When does the finite-range well (1 − r³)/r first bind in two dimensions, |m| = 1? Pointwise and averaged bounds

Take H = −∇² − g v(r) (ħ = 1, mass ½) in the continuum in two dimensions, with v(r) = (1 − r³)/r for r < 1 and v = 0 beyond. Bound states with |m| = 1 appear at g = g₁, g₂, …. Write the radial function at zero energy as r f, and bound g₁ by iterating from f₀ = 1 − 2r/3. Compare the start 1 − r²/2, and the case of |m| = 2.

Bounds are rounded outwards (lower ones down, upper ones up), and Temple's parameter ρ is rounded down. Errors and gaps come from the printed numbers.

Let h = Gf be the bounded solution of −h″ − 3h′/r = v f on r ≤ 1 with h′(1) = −2h(1), which joins on to the radial function 1/r outside. G has a positive kernel and eigenvalues 1/gⱼ, so g₁ lies between the extremes of f/Gf for any positive f (Collatz–Wielandt). Put fₙ₊₁ = Gfₙ.

v f₀ = 1/r − 2/3 − r² + 2r³/3
f₁ = 11/40 − r/3 + r²/12 + r⁴/24 − 2r⁵/105
f₀/f₁ has its minimum 1/(11/40) = 40/11 ≈ 3.6364 at r = 0, and has its maximum (1/3)/(1/21) = 7 at r = 1. Indeed f₀ − (40/11)f₁ = r(126 − 70r − 35r³ + 16r⁴)/231 ≥ 0.
v f₁ = 11/(40r) − 1/3 + r/12 − 11r²/40 + 3r³/8 − 43r⁴/420 − r⁶/24 + 2r⁷/105
f₂ = 7391/120960 − 11r/120 + r²/24 − r³/180 + 11r⁴/960 − 3r⁵/280 + 43r⁶/20160 + r⁸/1920 − 2r⁹/10395
f₁/f₂ has its minimum (11/40)/(7391/120960) = 33264/7391 ≈ 4.5006 at r = 0, and has its maximum (1/21)/(647/73920) = 3520/647 ≈ 5.4405 at r = 1. Then f₃ and f₄ are found in the same way, but not written out.

G is symmetric, so aᵢ₊ⱼ = ∫₀¹ r³ v fᵢ fⱼ dr depends only on i + j, and each aₖ/aₖ₊₁ is a Rayleigh quotient above g₁.
a₀ = 1/3 − 1/3 + 4/45 − 1/6 + 4/21 − 1/18 = 2/35 ≈ 0.05714286
a₁ = 5413/498960 ≈ 0.01084857, a₀/a₁ = 28512/5413 ≈ 5.267319
a₂ = 11771/5588352 ≈ 0.002106345, a₁/a₂ = 303128/58855 ≈ 5.150421
a₃ ≈ 0.00041148948, a₂/a₃ ≈ 5.118832
a₄ ≈ 0.000080534195, a₃/a₄ ≈ 5.109500

Temple's inequality needs a number ρ ≤ g₂. Here Tr G = ∫₀¹ r v dr/2 = 3/8 = 0.375, so g₁ ≤ a₁/a₂ ≤ 5.151 gives g₂ ≥ 1/(3/8 − 1/5.151) ≥ 5.52. Likewise Tr G² = 7/160 = 0.04375 gives g₂ ≥ 12.8. With ρ = 12.8, g₁ ≥ (ρaₖ₊₁ − aₖ)/(ρaₖ₊₂ − aₖ₊₁) if the numerator is positive, and k = 0 gives about 0.0817188/0.0161127. The row for fₙ gives the extremes of fₙ₋₁/fₙ, and then Temple's lower and Rayleigh's upper bound from the unrounded moments up to a₂ₙ, each pair with its relative gap.

iterate | least ratio | greatest | gap/g₁ | Temple | Rayleigh | gap/g₁
f₁ | 3.63 | 7.00 | 66% | 5.071 | 5.151 | 1.6%
f₂ | 4.50 | 5.45 | 19% | 5.1033 | 5.1096 | 0.12%
f₃ | 4.88 | 5.194 | 6.2% | 5.10516 | 5.10576 | 0.012%
f₄ | 5.026 | 5.132 | 2.1% | 5.105325 | 5.105384 | 0.0012%

A validated node count gives 5.1053433 < g₁ < 5.1053434, and g₂ ≈ 16.16. Measured from the middle of that interval, the last step divided the least ratio's error by 2.8 and Rayleigh's by 10. Knowing g₂ ≥ 16.1 would raise Temple's bound at f₂ to 5.10516, and cut its error from 0.040% to 0.0036%.

Starting instead from f₀ = 1 − r²/2:
v f₀ = 1/r − r/2 − r² + r⁴/2
f₁ = 1/3 − r/3 + r³/30 + r⁴/24 − r⁶/96
f₀/f₁ has its minimum 1/(1/3) = 3 at r = 0, and has its maximum (1/2)/(31/480) = 240/31 ≈ 7.7419 at r = 1. Indeed f₀ − 3f₁ = r(160 − 80r − 16r² − 20r³ + 5r⁵)/160 ≥ 0.
v f₁ = 1/(3r) − 1/3 − 3r²/10 + 3r³/8 − 7r⁵/160 − r⁶/24 + r⁸/96
f₂ = 5/64 − r/9 + r²/24 + r⁴/80 − 3r⁵/280 + r⁷/1440 + r⁸/1920 − r¹⁰/11520
f₁/f₂ has its minimum (1/3)/(5/64) = 64/15 ≈ 4.2667 at r = 0, and has its maximum (31/480)/(187/16128) = 5208/935 ≈ 5.5701 at r = 1.
a₀ = 1/3 − 1/5 − 1/6 + 1/28 + 1/8 − 1/40 = 43/420 ≈ 0.1023810
a₁ = 131/6930 ≈ 0.01890332, a₀/a₁ = 1419/262 ≈ 5.416031
a₂ ≈ 0.003641275, a₁/a₂ = 39237120/7558099 ≈ 5.191401
So a₁/a₂ gives g₁ ≤ 5.192, an error of 1.7% instead of 0.89%, and f₁/f₂ lies between 4.26 and 5.58, a gap of 26% instead of 19%.

For |m| = 2, the radial function is r²f, −h″ − 5h′/r = v f with h′(1) = −4h(1), and aᵢ₊ⱼ = ∫₀¹ r⁵ v fᵢ fⱼ dr. From f₀ = 1 − 4r/5:
v f₀ = 1/r − 4/5 − r² + 4r³/5
f₁ = 51/400 − r/5 + r²/15 + r⁴/32 − 4r⁵/225
f₀/f₁ has its minimum 1/(51/400) = 400/51 ≈ 7.8431 at r = 0, and has its maximum (1/5)/(11/1440) = 288/11 ≈ 26.182 at r = 1. Indeed f₀ − (400/51)f₁ = r(3528 − 2400r − 1125r³ + 640r⁴)/4590 ≥ 0.
v f₁ = 51/(400r) − 1/5 + r/15 − 51r²/400 + 37r³/160 − 19r⁴/225 − r⁶/32 + 4r⁷/225
f₂ = 24931/2073600 − 51r/2000 + r²/60 − r³/315 + 51r⁴/12800 − 37r⁵/7200 + 19r⁶/13500 + r⁸/3072 − 4r⁹/26325
f₁/f₂ has its minimum (51/400)/(24931/2073600) = 264384/24931 ≈ 10.605 at r = 0, and has its maximum (11/1440)/(11573/26208000) = 200200/11573 ≈ 17.299 at r = 1.
a₀ = 1/5 − 4/15 + 16/175 − 1/8 + 8/45 − 8/125 = 853/63000 ≈ 0.01353968
a₁ = 60451/72072000 ≈ 0.0008387585, a₀/a₁ = 975832/60451 ≈ 16.14253
a₂ ≈ 0.000055167575, a₁/a₂ ≈ 15.20383
a₃ ≈ 3.7112558×10⁻⁶, a₂/a₃ ≈ 14.86493
a₄ ≈ 2.5200071×10⁻⁷, a₃/a₄ ≈ 14.72716
Tr G² = 81/12800 ≈ 0.0063281 and g₁ ≤ a₁/a₂ ≤ 15.21 allow ρ = 22.3. Temple's quotient at f₂ is about 0.0000275934/(1.90836×10⁻⁶), so the moments give 14.45 ≤ g₁ ≤ 14.73, while f₁/f₂ lies between 10.6 and 17.3. These gaps are 1.9% and 46% of the node count's g₁ ≈ 14.62.